Enclosing the natural occupation numbers of GaH₃⁻

GaH₃⁻ has three equal bonds from Ga, spaced evenly about the z axis at the polar angle ∠HGaz, one of them in the yz plane. It has Ga–H = 1.63 Å and ∠HGaz = 72°. Ĥ is the Coulomb Hamiltonian of 7 electrons (28 more are frozen) in 7 orbitals: 7a₁² 5e⁴ 8a₁¹ of Hartree–Fock (ROHF) in aug-cc-pVDZ, and the 3 virtual combinations closest to the STO-3G space. Its rounded integrals define a finite-basis problem, not the continuum one. Energies are in mEh, with totals counted from E(ROHF) = −1924.921 Eh. The spin-averaged Fock levels are 7a₁ −374 (55% on Ga), 5e −203 (64% on H), 8a₁ 103, 9a₁ 629 (52% on Ga) and 6e 651 (65% on Ga). Percentages are uncertified weights of orbitals on sets of like atoms and, below, of vectors in excitations i → a of the ROHF determinant (only the largest are listed).

ψ is the lowest of 404 ²A′ states (in Cs), and n₁ ≥ … ≥ n₇ are the eigenvalues of its spin-summed one-electron density matrix. Given sharp floors L under its energy and β under the next level, bound them from the energies E and occupations of trial states φ: Ritz vectors in the Hartree–Fock determinant's Krylov spaces. Bounds are rounded outwards. Widths are taken from the printed bounds; other table entries, intermediate steps and diagnostics use unrounded values.

As an exception, sums of occupations come from their rounded bounds. The margin (±) from Weyl's inequality is rounded up.

The second ²A′ level (92% 5e → 8a₁), rounded down, is β = 170. A verified Cholesky factorization of Ĥ − β plus a rank-one term proves that only ψ lies below it (this step needs the whole matrix, and is not timed below). A converged Temple bound gives L ≈ −33.2671. By Eckart, the angle between φ and ψ has sin²θ ≤ (E − L)/(β − L). Half of any orbital's occupation is a probability, sin²α, and no measurement separates two states by more than their angle, so α moves by at most θ. By min–max this holds for each n_k.

Krylov 2 lies 1.7913 above L, so θ ≤ arcsin √(1.7913/203.267) ≈ 0.09402. Its n₅ = 0.0217 has α = 0.1044, so ψ's lies between 2 sin²(0.1044 − θ) and 2 sin²(0.1044 + θ), in [0.0002, 0.0777]. Its n₃ = 1.9818 has α = 1.4752, so ψ's lies between 2 sin²(1.4752 − θ) and 2 sin²(1.4752 + θ), in [1.928, 2]. Weyl's inequality with the trace distance gives only n₅ = 0.0217 ± 0.188, which does not even prove it positive. The last column divides by the uncertified true n₅ = 0.0250.
φ | dimension | ms to find φ | E − L | θ ≤ | true θ (uncertified) | n₃ of φ | of ψ | n₅ of φ | of ψ | width/n₅
ROHF | 1 | <0.1 | 33.3 | 0.417 | 0.18 | 2 | [1.672, 2] | 0 | [0, 0.328] | 13
Krylov 2 | 2 | 1 | 1.79 | 0.0941 | 0.040 | 1.9818 | [1.928, 2] | 0.0217 | [0.0002, 0.0777] | 3.1
Krylov 4 | 4 | 3 | 0.0804 | 0.0199 | 0.011 | 1.9776 | [1.968, 1.986] | 0.0250 | [0.016, 0.035] | 0.76
Krylov 6 | 6 | 4 | 0.00599 | 0.00543 | 0.0031 | 1.9773 | [1.9749, 1.9796] | 0.0250 | [0.0226, 0.0275] | 0.20
Krylov 8 | 8 | 6 | 0.000470 | 0.00153 | 0.00087 | 1.9773 | [1.9766, 1.9780] | 0.0250 | [0.0243, 0.0257] | 0.056

With Krylov 8's θ ≤ 0.00153:
occupation | φ's natural orbital | in φ | α | in ψ
n₁ | 100% 7a₁ | 1.9864 | 1.4882 | [1.9858, 1.9869]
n₂, n₃ | 100% 5e | 1.9773 | 1.4642 | [1.9766, 1.9780]
n₄ | 100% 8a₁ | 1.0007 | 0.7858 | [0.9976, 1.0038]
n₅ | 100% 9a₁ | 0.0250 | 0.1120 | [0.0243, 0.0257]
n₆, n₇ | 100% 6e | 0.0166 | 0.0912 | [0.0160, 0.0172]

The weak occupations, from n₅ on, add up to [0.0563, 0.0601], while 7 less the others gives [0.053, 0.064]. Between 0.02 and 1.98, a common rule for choosing active orbitals, lie n₂ to n₅, and provably no others. Lowering L by 0.1 would widen n₅ to [0.016, 0.036], by 1 to [0.003, 0.066] and by 10 to [0, 0.211].

Varying Ga–H, with new orbitals, Krylov 8 gives:
Ga–H | E − L | β − L | θ ≤ | n₃ of φ | of ψ | n₅ of φ | of ψ
1.40 Å | 0.000246 | 217 | 0.00107 | 1.9841 (5e) | [1.98374, 1.98451] | 0.0157 (9a₁) | [0.01529, 0.01605]
1.63 Å | 0.000470 | 203 | 0.00153 | 1.9773 (5e) | [1.9766, 1.9780] | 0.0250 (9a₁) | [0.0243, 0.0257]
1.90 Å | 0.00151 | 170 | 0.00299 | 1.9659 (5e) | [1.9643, 1.9675] | 0.0392 (9a₁) | [0.0375, 0.0409]
2.20 Å | 0.0159 | 112 | 0.0120 | 1.9505 (5e) | [1.942, 1.958] | 0.0550 (9a₁) | [0.047, 0.064]
2.60 Å | 0.0208 | 53 | 0.0200 | 1.9363 (5e) | [1.921, 1.950] | 0.0576 (9a₁) | [0.045, 0.072]

So n₅ rises at each step up to 2.20 Å.